How strongly is ⁶³Cu–⁴He bound?

Let ρ = r/(4.8 Å) > 0 be the scaled separation in ⁶³Cu–⁴He, and u = 1/ρ. At rotational quantum number J, in cm⁻¹,

H = −B d²/dρ² + BJ(J + 1)u² + V, B = 0.1944, V = −5.14u⁶ − 10.39u⁸ + 11.5u¹⁰.

B belongs to the reduced mass 3.763 daltons. V was fitted to counterpoise-corrected CCSD(T) energies in a diffuse triple-zeta basis from 4.1 to 8.4 Å (rms error 3% of the depth), so its coefficients are not the true long-range constants. The rounded numbers define H, whose continuum starts at 0.

Bound the lowest energy E at J = 0, and find the highest J at which H has a negative eigenvalue. All claims are about this model, not about experiment.

Bounds, including the tabulated min U and any figure marked "at least" or "at most", are rounded outwards (lower ones down, upper ones up). The percentages below come from the printed numbers.

V is lowest at u = 0.9964 (r = 4.817 Å), so E ≥ −4.032. The harmonic quantum there is 10.44. For any W(u), H = B(−d/dρ + W)(d/dρ + W) + U at J = 0, with U = V − 0.1944(W² + u² dW/du), so E ≥ min U. The wall 11.5u¹⁰ keeps U bounded below only if W has degree at most 5, with a top coefficient of at most 7.70 in size. With a constant and one power, the bounds and their slack (the distance to the best upper bound below, −0.59451) are:

W | min U | slack/zero-point energy (3.44)
4 − 5u | −3.3 | 79%
3.5 − 5u² | −2.6 | 58%
3.07 − 5u³ | −1.9 | 38%
2.57 − 5u⁴ | −1.30 | 21%
2.08 − 5u⁵ | −0.85 | 7.4%

The best of these has U ≈ −0.8411 + 4.0435u⁵ − 0.2800u⁶ − 10.3900u⁸ + 6.6400u¹⁰, with minima −0.841 at u = 0 and −0.849 at u = 0.97. Each row below adds the power for which the search found the highest bound (the time is for its last solution alone):

added | W | min U | slack | time
u³ | 1.5155 + 2.236u³ − 7.09u⁵ | −0.613 | 0.54% | 500 ms
u² | 1.7588 − 1.6589u² + 4.1562u³ − 7.6128u⁵ | −0.6014 | 0.20% | 400 ms
u | 1.7463 + 0.2829u − 2.304u² + 4.5853u³ − 7.662u⁵ | −0.5998 | 0.15% | 100 ms
u⁴ | 1.231425 + 3.834144u − 11.107765u² + 14.520764u³ − 5.047177u⁴ − 6.79338u⁵ | −0.59462 | 0.0032% | 200 ms

From above, ρ^20 exp(−15.3ρ) has ⟨uⁿ⟩ = 30.6ⁿ(40 − n)!/40!. Its kinetic energy is 1.167 and ⟨V⟩ = −1.527 − 2.576 + 2.691, so E ≤ −0.24. With the same exponential, Ritz's method gives −0.523 with ρ^19 to ρ^22, −0.583 with ρ^17 to ρ^26, −0.59447 with ρ^11 to ρ^40 and −0.59451 with ρ^11 to ρ^70. The dissociation energy of ⁶³Cu–⁴He thus lies in [0.59451, 0.59462] cm⁻¹, at least 14.7% of the well's depth. The harmonic level, min V plus half the quantum or 1.188, is too high by at least 1.7.

Rotation unbinds the pair once 0.1944J(J + 1) + U/u² ≥ 0 everywhere. With W = 0, V/u² ≥ −4.21, which rules out J ≥ 5. With W = 1.9312u − 0.99u² + 2.2306u³ + 0.876u⁴ − 7.676u⁵,

U/u² ≈ −1.100 + 1.128u − 3.166u² − 0.480u³ + 7.455u⁴ − 3.714u⁵ − 3.882u⁶ + 2.614u⁷ + 0.046u⁸ ≥ −1.101,

and 0.1944·2·3 = 1.1664 rules out J ≥ 2. At J = 1, 60 powers of ρ give an energy of at most −0.367. So the last bound rotational level of ⁶³Cu–⁴He has J = 1.

Gaps and ratios use the printed bounds unless stated. Intermediate decimals and uncertified values are each rounded from full precision. The final lower bound is that of the W with 6 adjustable terms.